When do the charges 5 and −6 bind the state (0,2,1)?

An electron in ℝ³ has H = −½Δ − 5/r_A + 6/r_B in atomic units, with A and B fixed R apart. In ξ = (r_A+r_B)/R and η = (r_B−r_A)/R, that state has axial angular momentum m = 1, no node in ξ and 2 nodes in η. We enclose the critical distance R* beyond which its energy E is negative.

Bounds are rounded outwards (lower ones down, upper ones up). Gaps and percentages come from the printed bounds, and the last table's shares are rounded down.

Far apart it is A's n = 4 parabolic state with n₁ = 0 and n₂ = 2, and E ≈ −25/32 + 6/R + 72/(5R²), whose first two terms cancel at R = 7.68. By scaling, a level once bound stays so as R grows. At zero energy, 2r_Ar_B·H splits into X = −∂(ξ²−1)∂ + 1/(ξ²−1) + Rξ and Y = −∂(1−η²)∂ + 1/(1−η²) − 11Rη. The state is bound exactly when X's lowest eigenvalue α and Y's third β have α + β < 0.
Put κ² = 2R and x = κ(ξ−1). Expand in Laguerre functions, f = √x e^(−x/2) Σ cₖLₖ⁽¹⁾(x), whose squared norms go as the binomials C(k+1,1). X is the diagonal κ(2k+2) + κ²/2 + ¼, plus D†D with D = x d/dx + ½, minus 0.5κ/(x+2κ). D†D is a sum of squares, Σ ¼C(k+1,1)[k·cₖ₋₁ − (k+2)cₖ₊₁]². The last term is −1/4 plus more squares, since f²x/(x+2κ) is the minimum of (f−d)² + xd²/(2κ) over a second series d with coefficients dₖ. On series Σ (2l+1)uₗPₗ⁽¹⁾(η) of associated Legendre functions, Y has the form Σ C(l+1,2)[(2l+1)(l²+l−11R)uₗ² + 11R(l+2)(uₗ−uₗ₊₁)²]. Dropping squares lowers every eigenvalue, setting coefficients to zero raises it, and the negative pivots of Gaussian elimination count a form's negative eigenvalues. Forms are shown rounded, but their pivots come from the exact ones.

Take κ = 4.1, so R = 8.405, and drop the squares that reach k ≥ 3 or l ≥ 13. X − 16 leaves a tail ≥ 25.2 and
0.605c₀² + 17.61c₁² + 51.02c₂² + 0.25(2c₁)² + 0.5(c₀ − 3c₂)² + 0.25(c₀ − d₀)² + 0.5(c₁ − d₁)² + 0.75(c₂ − d₂)² + 0.06098(d₀ − d₁)² + 0.1829(d₁ − d₂)²,
with the pivots 0.311 (d₀), 1.15 (c₀), 0.730 (d₁), 18.8 (c₁), 0.886 (d₂), 53.6 (c₂), so α ≥ 16. Y + 16 leaves a tail ≥ 105 and this matrix:
l | diagonal | to l+1 | pivot
1 | 54 | −277.4 | 54.0
2 | 330 | −1109 | −1095
3 | 1176 | −2774 | 2300
4 | 3240 | −5547 | −104
5 | 7590 | −9708 | 303014
6 | 15834 | −15532 | 15523
7 | 30240 | −23299 | 14698
8 | 53856 | −33284 | 16924
9 | 90630 | −45765 | 25173
10 | 145530 | −61020 | 62327
11 | 224664 | −79326 | 164923
12 | 234439 | – | 196284
With 2 negative pivots, β ≥ −16, so R* ≥ 8.405.

Take κ = 4.2, so R = 8.82, and zero the coefficients with k ≥ 3 or l ≥ 13. X − 18 leaves the form
−0.78c₀² + 15.24c₁² + 48.06c₂² + 0.25(2c₁)² + 0.5(c₀ − 3c₂)² + 0.75(2c₁)² + (3c₂)² + 0.25(c₀ − d₀)² + 0.5(c₁ − d₁)² + 0.75(c₂ − d₂)² + 0.05952(d₀ − d₁)² + 0.1786(d₁ − d₂)² + 0.3571d₂²,
with the pivots 0.310 (d₀), −0.232 (c₀), 0.737 (d₁), 19.4 (c₁), 1.24 (d₂), 71.5 (c₂), so α < 18. Y + 18 leaves this matrix:
l | diagonal | to l+1 | pivot
1 | 60 | −291.1 | 60.0
2 | 360 | −1164 | −1052
3 | 1260 | −2911 | 2549
4 | 3420 | −5821 | 95.9
5 | 7920 | −10187 | −345425
6 | 16380 | −16299 | 16680
7 | 31080 | −24449 | 15153
8 | 55080 | −34927 | 15632
9 | 92340 | −48025 | 14301
10 | 147840 | −64033 | −13437
11 | 227700 | −83243 | 532857
12 | 339300 | – | 326296
With 3 negative pivots, β < −18, so R* < 8.82.

With R tuned, longer cuts close in on R*:
Laguerre terms | Legendre terms | R* ≥ | R* < | gap/R* | time
2 | 4 | 3.53 | none | – | 20 ms
2 | 6 | 6.3 | 25.9 | 225% | 10 ms
2 | 8 | 7.56 | 9.41 | 21% | 20 ms
2 | 10 | 8.53 | 8.76 | 2.6% | 20 ms
3 | 12 | 8.7260 | 8.7286 | 0.030% | 20 ms
4 | 14 | 8.7270 | 8.7284 | 0.016% | 20 ms
6 | 14 | 8.728235 | 8.728264 | 0.00033% | 30 ms
9 | 14 | 8.7282570 | 8.7282605 | 4.0×10⁻⁵% | 50 ms
The estimate 7.68 was 12% too small.

Past 8.73, separation at E < 0 encloses the energy:
R | E | share of −25/32, at least | large-R series
9.6 | [−0.0584, −0.0583] | 7.4% | 0
11 | [−0.146, −0.145] | 18% | −0.117
14 | [−0.288, −0.287] | 36% | −0.279
17 | [−0.382, −0.381] | 48% | −0.378
26 | [−0.530, −0.529] | 67% | −0.529
44 | [−0.638, −0.637] | 81% | −0.637